Stretching zero-point energy of (E)-dimethyldiazene

Consider the 9 bonds of (E)-dimethyldiazene (SMILES C/N=N/C), leaving out all other motion: 1 and 2 are C–N (1.458 Å, a = 2.07 Å⁻¹); 3 is N–N (1.236 Å, a = 2.27 Å⁻¹); 4, 5, 6 and 7 are C–H (1.103 Å, a = 1.93 Å⁻¹); 8 and 9 are C–H (1.103 Å, a = 1.95 Å⁻¹). With Δrᵢ a bond's extension and aᵢ its Morse parameter, let xᵢ = aᵢΔrᵢ ∈ ℝ, pᵢ = −i∂/∂xᵢ and yᵢ = 1 − exp(−xᵢ). Wilson's kinetic matrix and B3LYP/def2-SVP force constants, rounded and without couplings under 0.4%, give symmetric matrices g and f. In cm⁻¹, H = p·gp + y·fy, with

p·gp = 11.2(p₁² + p₂²) + 12.4p₃² + 67.5(p₄² + p₅² + p₆² + p₇²) + 68.9(p₈² + p₉²) − 4.5(p₁p₃ + p₂p₃) − 3.5(p₁p₄ + p₁p₅ + p₂p₆ + p₂p₇) − 4.3(p₁p₈ + p₂p₉) − 3(p₄p₅ + p₆p₇) − 3.7(p₄p₈ + p₅p₈ + p₆p₉ + p₇p₉),
y·fy = 27300(y₁² + y₂²) + 60800y₃² + 35500(y₄² + y₅² + y₆² + y₇²) + 34500(y₈² + y₉²) + 7100(y₁y₃ + y₂y₃) + 1600(y₁y₄ + y₁y₅ + y₂y₆ + y₂y₇) + 1800(y₁y₈ + y₂y₉) + 450(y₄y₅ + y₆y₇).

Bound its lowest eigenvalue E. All claims are about this model, not about experiment.

Bounds, including any figure marked "at least", are rounded outwards (lower ones down, upper ones up); within lower bounds, ε and d·η/2 are rounded up, and the bonds' energies down. The percentages below come from the printed numbers.

Uncoupled, each bond would be a Morse oscillator with energy √(gᵢᵢfᵢᵢ) − gᵢᵢ/4, in all 2·550.156 + 865.186 + 4·1531.108 + 2·1524.543 = 11139.016. Since |2gᵢⱼpᵢpⱼ| ≤ ε(gᵢᵢpᵢ² + gⱼⱼpⱼ²) for ε = |gᵢⱼ|/√(gᵢᵢgⱼⱼ), and likewise for f, paying for the cross terms leaves the shares (0.603, 0.603, 0.618, 0.885, 0.885, 0.885, 0.885, 0.866, 0.866) of the gᵢᵢ and (0.83, 0.83, 0.824, 0.967, 0.967, 0.967, 0.967, 0.97, 0.97) of the fᵢᵢ. So E ≥ 2·389.5 + 617.69 + 4·1417.09 + 2·1398.15 = 9861.35, and with one quantum in bond 1 the next level is at least 10630.22.

Completing a square with any vector field F(x) gives p·gp ≥ div F − F·g⁻¹F. Take F = N(y − η) for a matrix N with diagonal d, so that div F = Σdᵢ(1 − yᵢ), and put η = f⁻¹d/2. What remains is a quadratic form, and

E ≥ tr N − d·η/2 whenever f − Nᵀg⁻¹N ⪰ 0.

For N = diag(445.4, 445.4, 749.9, 1485.6, 1485.6, 1485.6, 1485.6, 1464.2, 1464.2) that matrix has the pivots 8600, 8540, 10400, 2440, 2140, 2430, 2120, 757, 2.15, and E ≥ 10511.5 − 96.81. The choice N = √(gf) makes the matrix vanish. Its trace is half the sum of the harmonic frequencies 1054.2, 1097.7, 1726.6, 3013.4, 3013.4, 3120.2, 3120.2, 3136.7, 3136.7, which before their rounding is at least 11209.68. It has d = (540.54, 540.54, 858.01, 1547.23, 1547.23, 1547.23, 1547.23, 1540.84, 1540.84) and η = (0.00710, 0.00710, 0.00623, 0.0215, 0.0215, 0.0215, 0.0215, 0.0221, 0.0221), whose unrounded values give d·η/2 ≤ 107.15.

From above, take the product of exp(−bᵢ(1 − mᵢ)xᵢ + bᵢyᵢ), with b = (49.37, 49.37, 70.02, 22.93, 22.93, 22.93, 22.93, 22.38, 22.38) and means ⟨y⟩ = m = (0.00732, 0.00732, 0.00629, 0.0215, 0.0215, 0.0215, 0.0215, 0.0222, 0.0222). Its energy is 5517.04 (kinetic) + 5517.49 (variances) + 107.64 (m·fm). Ritz's method multiplies it by polynomials in y. Each distance below is to the best opposite bound, 11102.53 or 11102.68, relative to the anharmonic correction 107.15.

method | bound | distance | time
N diagonal | ≥ 10414.69 | 642% | 40 ms
N on bonds that meet (37 entries) | ≥ 11086.5 | 15% | 30 ms
N full (81 entries) | ≥ 11102.53 | 0.14% | 50 ms
degree 0 (1 function) | ≤ 11142.2 | 37% | 60 ms
degree 2 (55 functions) | ≤ 11103.9 | 1.3% | 80 ms
degree 4 (715 functions) | ≤ 11102.72 | 0.18% | 500 ms
degree 6 (5005 functions) | ≤ 11102.68 | 0.14% | 500 ms

Temple's inequality cannot start, since 10630.22 is 472 below the trial energy. So 11102.53 ≤ E ≤ 11102.68 for (E)-dimethyldiazene, and the uncoupled value is too high by at least 36.

Forcing some entries of N to zero, and maximizing its trace again, shows what the 5 kinds of pair with the largest |NᵢⱼNⱼᵢ| are worth; the loss is the fall in the lower bound. Couplings are relative to the geometric mean of the diagonal, and the correlation of the y's is the Ritz state's.

pairs | bonds | in g | in f | correlation | loss
(1,3) (2,3) | C–N, N–N | −0.191 | 0.087 | −0.136 | 100
(4,8) (5,8) (6,9) (7,9) | C–H, C–H | −0.027 | 0 | −0.013 | 120
(4,5) (6,7) | C–H, C–H | −0.022 | 0.006 | −0.014 | 50
(1,2) | C–N, C–N | 0 | 0 | 0.0002 | 9.3
(1,4) (1,5) (2,6) (2,7) | C–N, C–H | −0.064 | 0.026 | −0.040 | 90

For other masses, recalculate the full N, and the Ritz value at degree 6 with b and m adapted to the new g. A deuteron on bond 4 makes g₄₄ = 36.37 and 10697.37 ≤ E ≤ 10697.54. A deuteron on bond 8 makes g₈₈ = 37.12 and 10698.77 ≤ E ≤ 10698.94. In this model deuterium therefore prefers bond 4 (C–H), by at least 1.2 cm⁻¹.

Gaps and ratios use the printed bounds unless stated. Intermediate decimals and uncertified values are each rounded from full precision. The final lower bound is that of the full N, kept to eight decimals.